A rotor, row by row in Fourier space

(a) A particle on a ring has H = (p − 1/2)² + V on 2π-periodic functions, with p = −i d/dθ and V = −4 cos θ + (1/2) cos 2θ. Enclose its lowest energy E₀.
(b) As in (a), with V = −6 cos θ + (1/2) cos 2θ.
(c) As in (a), with V = −10 cos θ + (1/2) cos 2θ.

Bounds are rounded outwards (lower ones down, upper ones up). Gaps and percentages come from the rounded numbers as printed.

(a) On e^(inθ), H has the diagonal dₙ = (n − 1/2)², with −2 at distance 1 and 1/4 at distance 2. For weights wₙ > 0, 2|ab| ≤ ta² + b²/t with t = wₘ/wₙ on each link shows that H ≥ E if (dₙ − E)wₙ ≥ Σ|Hₙₘ|wₘ, summed over m ≠ n, in every row. Start from w = 1 and raise the weights to the least integers that work.

For E = −3 the weights are 2, 6, 12, 12, 6, 2 at n = −2, …, 3, and by symmetry half the rows suffice:
  n = 1: (13/4)·12 = 39 ≥ 2(12 + 6) + (1/4)(6 + 2) = 38
  n = 2: (21/4)·6 = 63/2 ≥ 2(12 + 2) + (1/4)(12 + 1) = 125/4
  n = 3: (37/4)·2 = 37/2 ≥ 2(6 + 1) + (1/4)(12 + 1) = 69/4
Further out w = 1, the left side is at least 61/4 and the right at most 31/4. So E₀ ≥ −3.

For E = −35/12 the weights are 3, 10, 20, 20, 10, 3 at n = −2, …, 3, and by symmetry half the rows suffice:
  n = 1: (19/6)·20 = 190/3 ≥ 2(20 + 10) + (1/4)(10 + 3) = 253/4
  n = 2: (31/6)·10 = 155/3 ≥ 2(20 + 3) + (1/4)(20 + 1) = 205/4
  n = 3: (55/6)·3 = 55/2 ≥ 2(10 + 1) + (1/4)(20 + 1) = 109/4
Further out w = 1, the left side is at least 91/6 and the right at most 43/4. So E₀ ≥ −35/12 > −2.917.

The amplitudes 1, 4, 10, 10, 4, 1 from n = −2 give E₀ ≤ [25/4 + 36 + 25 + 25 + 36 + 25/4 − 4(4 + 40 + 100 + 40 + 4) + (1/2)(10 + 40 + 40 + 10)]/(1 + 16 + 100 + 100 + 16 + 1) = −1135/468 < −2.425.

So −2.917 ≤ E₀ ≤ −2.425, a gap of 46% of the zero-point energy (1.06). Numerically (uncertified) E₀ ≈ −2.4352. On the same scale the lower bounds −3.000 and −2.917 miss it by 53% and 45%, and the upper by 0.96%. Weights ignore the links' signs, and so can't pass about −2.896, the numerical level with every link made negative.

(b) On e^(inθ), H has the diagonal dₙ = (n − 1/2)², with −3 at distance 1 and 1/4 at distance 2.

For E = −19/4 the weights are 3, 7, 12, 12, 7, 3 at n = −2, …, 3, and by symmetry half the rows suffice:
  n = 1: 5·12 = 60 ≥ 3(12 + 7) + (1/4)(7 + 3) = 119/2
  n = 2: 7·7 = 49 ≥ 3(12 + 3) + (1/4)(12 + 1) = 193/4
  n = 3: 11·3 = 33 ≥ 3(7 + 1) + (1/4)(12 + 1) = 109/4
Further out w = 1, the left side is at least 17 and the right at most 14. So E₀ ≥ −19/4 = −4.75.

For E = −14/3 the weights are 3, 8, 14, 14, 8, 3 at n = −2, …, 3, and by symmetry half the rows suffice:
  n = 1: (59/12)·14 = 413/6 ≥ 3(14 + 8) + (1/4)(8 + 3) = 275/4
  n = 2: (83/12)·8 = 166/3 ≥ 3(14 + 3) + (1/4)(14 + 1) = 219/4
  n = 3: (131/12)·3 = 131/4 ≥ 3(8 + 1) + (1/4)(14 + 1) = 123/4
Further out w = 1, the left side is at least 203/12 and the right at most 57/4. So E₀ ≥ −14/3 > −4.6667.

The amplitudes 1, 4, 8, 8, 4, 1 from n = −2 give E₀ ≤ [25/4 + 36 + 16 + 16 + 36 + 25/4 − 6(4 + 32 + 64 + 32 + 4) + (1/2)(8 + 32 + 32 + 8)]/(1 + 16 + 64 + 64 + 16 + 1) = −1319/324 < −4.0709.

So −4.6667 ≤ E₀ ≤ −4.0709, a gap of 42% of the zero-point energy (1.43). Numerically (uncertified) E₀ ≈ −4.07425. On the same scale the lower bounds −4.7500 and −4.6667 miss it by 47% and 41%, and the upper by 0.23%. Weights ignore the links' signs, and so can't pass about −4.6109, the numerical level with every link made negative.

(c) On e^(inθ), H has the diagonal dₙ = (n − 1/2)², with −5 at distance 1 and 1/4 at distance 2.

For E = −17/2 the weights are 2, 4, 6, 6, 4, 2 at n = −2, …, 3, and by symmetry half the rows suffice:
  n = 1: (35/4)·6 = 105/2 ≥ 5(6 + 4) + (1/4)(4 + 2) = 103/2
  n = 2: (43/4)·4 = 43 ≥ 5(6 + 2) + (1/4)(6 + 1) = 167/4
  n = 3: (59/4)·2 = 59/2 ≥ 5(4 + 1) + (1/4)(6 + 1) = 107/4
Further out w = 1, the left side is at least 83/4 and the right at most 65/4. So E₀ ≥ −17/2 = −8.5.

For E = −41/5 the weights are 2, 6, 14, 22, 22, 14, 6, 2 at n = −3, …, 4, and by symmetry half the rows suffice:
  n = 1: (169/20)·22 = 1859/10 ≥ 5(22 + 14) + (1/4)(14 + 6) = 185
  n = 2: (209/20)·14 = 1463/10 ≥ 5(22 + 6) + (1/4)(22 + 2) = 146
  n = 3: (289/20)·6 = 867/10 ≥ 5(14 + 2) + (1/4)(22 + 1) = 343/4
  n = 4: (409/20)·2 = 409/10 ≥ 5(6 + 1) + (1/4)(14 + 1) = 155/4
Further out w = 1, the left side is at least 569/20 and the right at most 67/4. So E₀ ≥ −41/5 = −8.2.

The amplitudes 1, 3, 8, 13, 13, 8, 3, 1 from n = −3 give E₀ ≤ [49/4 + 225/4 + 144 + 169/4 + 169/4 + 144 + 225/4 + 49/4 − 10(3 + 24 + 104 + 169 + 104 + 24 + 3) + (1/2)(8 + 39 + 104 + 104 + 39 + 8)]/(1 + 9 + 64 + 169 + 169 + 64 + 9 + 1) = −811/108 < −7.509.

So −8.200 ≤ E₀ ≤ −7.509, a gap of 35% of the zero-point energy (1.98). Numerically (uncertified) E₀ ≈ −7.5225. On the same scale the lower bounds −8.500 and −8.200 miss it by 49% and 34%, and the upper by 0.68%. Weights ignore the links' signs, and so can't pass about −8.145, the numerical level with every link made negative.